Choosing moments to bound the energy of an acyclic C₁₀H₁₂ non-Kekulé diradical in the Pariser–Parr–Pople model

The molecule is C₁₀H₁₂, with the SMILES [CH2]C(=C)C([CH2])=CC=CC=C. Its 10 carbons, numbered in that order, have one π orbital each, and the nine bonds are 1–2–3, 4–5, 6–7–8–9–10, 2–4 and 4–6. The Hamiltonian is H = −t Σ hᵢⱼ + U Σ nᵢ↑nᵢ↓ + Σ Vᵢⱼ(nᵢ − 1)(nⱼ − 1), where hᵢⱼ = Σσ (c†ᵢσ cⱼσ + h.c.) hops along a bond. Here t = 2.4 eV and U = 11.13 eV. The geometry is idealized as flat, with bonds of 1.4 Å and 120° angles; 1–2–4–6, 2–4–6–7, 4–6–7–8, 6–7–8–9 and 7–8–9–10 are trans. The last sum has each pair of atoms once. At r Å apart, Vᵢⱼ is the Mataga–Nishimoto form U/(1 + Ur/14.4) rounded to 0.01 eV, which at the shortest distances gives 5.35 eV at 1.40 Å, 3.87 eV at 2.425 Å and 3.52 eV at 2.80 Å.

E₀ is the lowest energy of this finite lattice model with 10 π electrons. Which of 10 families of constraints raise a lower bound on it most cheaply?

Bounds are rounded outwards (lower ones down, upper ones up). Unless stated otherwise, gaps and percentages come from the printed numbers.

The Hückel levels are ±5.01269, ±4.03442, ±2.75776, ±1.68260 and 0 (twice) eV, so 10 free electrons leave an open shell, with two in the two orbitals at 0 eV, at a total of −26.97 eV. With the interaction, the best determinant found, which breaks spin symmetry with |n↑ − n↓| up to 0.78, gives E₀ ≤ −14.464 eV, and a Lanczos vector of spin 0 over 63,504 determinants gives E₀ ≤ −16.153 eV. Their difference, 1.689 eV, serves as the correlation energy.

A ground state makes the matrix ⟨A†B⟩ positive semidefinite for A, B in any list of operators, and has ⟨A†(Σnᵢ − 10)⟩ = 0, so the least ⟨H⟩ under these conditions is a lower bound. The first list has 1, cᵢσ, nᵢ, nᵢ↑nᵢ↓, cᵢ↑cᵢ↓, the spins Sᵢ and their adjoints. Averaging over spin rotations and particle–hole conjugation leaves 215 unknown moments, and the bound is −26.975 eV, which up to rounding is no better than dropping the interaction. No state has the optimal moments found. They make atom 2 empty, single and double with probabilities p₀ = 0.000, p₁ = 1.000 and p₂ = 0.000, for which Cauchy–Schwarz limits √(⟨h₁₂⟩² + ⟨h₂₃⟩² + ⟨h₂₄⟩²) to √(8p₁)(√p₀ + √p₂) = 0.00, yet they have √(1.325² + 1.325² + 0.691²) = 2.00.

At atom 2 the equations of motion are
  [c₂↑, H] = −2.4c₁↑ − 2.4c₃↑ − 2.4c₄↑ + 11.13n₂↓c₂↑ + φc₂↑,
  [n₂↓c₂↑, H] = 11.13n₂↓c₂↑ + φn₂↓c₂↑ − 2.4(n₂↓c₁↑ − S⁻₂c₁↓ + c†₁↓c₂↑c₂↓) − 2.4(n₂↓c₃↑ − S⁻₂c₃↓ + c†₃↓c₂↑c₂↓) − 2.4(n₂↓c₄↑ − S⁻₂c₄↓ + c†₄↓c₂↑c₂↓),
where φ = 5.35(n₁ − 1) + 5.35(n₃ − 1) + 5.35(n₄ − 1) + 3.87(n₅ − 1) + … is the potential of the other atoms.
They suggest some of these 10 candidates, each taken together with adjoints, spin-rotated images and i ↔ j:
- Hubbard operators: nᵢ↓cᵢ↑ on the 10 atoms
- spin-flip hops: c†ᵢ↑cⱼ↓ on the 9 bonds
- triplet pairs: cᵢ↑cⱼ↑ on the 9 bonds
- spin-dressed electrons: Sᶻᵢcⱼ↑ + S⁻ᵢcⱼ↓ on the 9 bonds
- pair-dressed holes: c†ⱼ↓cᵢ↑cᵢ↓ on the 9 bonds
- electron triples: cᵢ↑cᵢ↓cⱼ↑ on the 9 bonds
- spin-dressed Hubbard operators: Sᶻᵢ(nⱼ↓ − ½)cⱼ↑ + S⁻ᵢ(nⱼ↑ − ½)cⱼ↓ on the 9 bonds
- distant spin dressings: Sᶻᵢcₖ↑ + S⁻ᵢcₖ↓ on the 10 pairs i, k two bonds apart
- distant charge dressings: nᵢcₖ↑ on the 10 pairs i, k two bonds apart
- three-site density matrices: ρ ⪰ 0 on the 10 connected triples

Each round tries every candidate left. The table gives the share of the remaining gap that it closes, and in brackets the moments that it adds. Of those that close at least 2% and a third of the round's largest share, the best per added moment is kept. A row ends when its family is kept. We stop after six rounds. Figures for sets whose bounds aren't printed use unrounded values.

candidate | round 1 | round 2 | round 3 | round 4 | round 5 | round 6
Hubbard operators | 73% (65)
spin-flip hops | 1% (72) | 0% (72) | 2% (72) | 6% (62) | 0% (52) | 0% (52)
triplet pairs | 0% (36) | 0% (36) | 0% (36) | 0% (26) | 0% (26) | 0% (26)
spin-dressed electrons | 0% (143) | 32% (206)
pair-dressed holes | 45% (124) | 4% (196) | 1% (320) | 8% (290) | 8% (260) | 5% (364)
electron triples | 0% (91) | 9% (82) | 23% (82)
spin-dressed Hubbard operators | 0% (163) | 8% (206) | 5% (300) | 11% (300) | 13% (260)
distant spin dressings | 0% (168) | 27% (248) | 15% (388) | 21% (388) | 8% (368) | 10% (472)
distant charge dressings | 0% (168) | 26% (248) | 32% (390) | 14% (390) | 7% (350) | 10% (454)
three-site density matrices | 70% (369) | 40% (340) | 51% (290) | 39% (260)

round | added | moments | largest block | seconds for the kept set | E₀ ≥ | gap/correlation energy
1 | Hubbard operators | 280 | 20 | 0.1 | −19.128 | 176%
2 | spin-dressed electrons | 486 | 38 | 0.2 | −18.179 | 120%
3 | electron triples | 568 | 38 | 0.3 | −17.720 | 93%
4 | three-site density matrices | 828 | 38 | 1.2 | −17.112 | 57%
5 | spin-dressed Hubbard operators | 1088 | 56 | 1.7 | −16.992 | 50%
6 | distant charge dressings | 1542 | 76 | 3.4 | −16.908 | 45%

The spin-dressed electrons work together with the Hubbard operators: they raise the bound by under 0.001 eV in round 1, but by 0.949 eV in round 2. Once the Hubbard operators are in, the gain from three-site density matrices falls from 7.594 eV to 1.194 eV. Leaving one family out of the final set multiplies its gap by 1.35 (Hubbard operators), 1.60 (spin-dressed electrons), 1.00 (electron triples), 1.59 (three-site density matrices), 1.19 (spin-dressed Hubbard operators) and 1.11 (distant charge dressings).

Here are some uncertified moments of the optima found, beside the trial state's. Spin correlations are left out where the energy needn't fix them yet.

moment | round 1 | round 2 | round 6 | trial state
⟨n₁↑n₁↓⟩ | 0.072 | 0.087 | 0.089 | 0.087
⟨n₂↑n₂↓⟩ | 0.174 | 0.176 | 0.173 | 0.167
⟨n₃↑n₃↓⟩ | 0.073 | 0.088 | 0.092 | 0.086
⟨n₄↑n₄↓⟩ | 0.169 | 0.177 | 0.173 | 0.165
⟨n₅↑n₅↓⟩ | 0.088 | 0.105 | 0.102 | 0.103
⟨n₆↑n₆↓⟩ | 0.130 | 0.146 | 0.148 | 0.135
⟨n₇↑n₇↓⟩ | 0.148 | 0.161 | 0.157 | 0.151
⟨h₁₂⟩ | 1.214 | 1.173 | 1.160 | 1.163
⟨h₂₃⟩ | 1.220 | 1.180 | 1.182 | 1.159
⟨h₂₄⟩ | 0.760 | 0.793 | 0.704 | 0.666
⟨h₄₅⟩ | 1.332 | 1.303 | 1.293 | 1.331
⟨h₄₆⟩ | 1.001 | 0.999 | 1.007 | 0.914
⟨h₆₇⟩ | 1.245 | 1.239 | 1.214 | 1.152
⟨h₇₈⟩ | 1.183 | 1.198 | 1.184 | 1.175
⟨S₁·S₂⟩ | – | −0.299 | −0.286 | −0.298
⟨S₂·S₃⟩ | – | −0.300 | −0.291 | −0.297
⟨S₂·S₄⟩ | – | −0.119 | −0.094 | −0.093
⟨S₄·S₅⟩ | – | −0.332 | −0.333 | −0.366
⟨S₄·S₆⟩ | – | −0.211 | −0.191 | −0.182
⟨S₆·S₇⟩ | – | −0.289 | −0.282 | −0.281

With the multipliers checked in interval arithmetic, the families kept give −16.908 ≤ E₀ ≤ −16.153 eV. For the plain Hubbard model on the same graph, in units of t, here is the bracket with the first list and Hubbard operators, and the share of it that one more family closes.

model | Hubbard, U = 1t | Hubbard, U = 2t | Hubbard, U = 4t
E₀ ≤ | −9.137 | −7.445 | −5.122
E₀ ≥ | −9.447 | −8.032 | −6.033
spin-flip hops | 0% | 0% | 0%
triplet pairs | 0% | 0% | 0%
spin-dressed electrons | 62% | 60% | 58%
pair-dressed holes | 11% | 9% | 8%
electron triples | 0% | 0% | 0%
spin-dressed Hubbard operators | 13% | 19% | 29%
distant spin dressings | 55% | 47% | 35%
distant charge dressings | 20% | 12% | 6%
three-site density matrices | 34% | 34% | 38%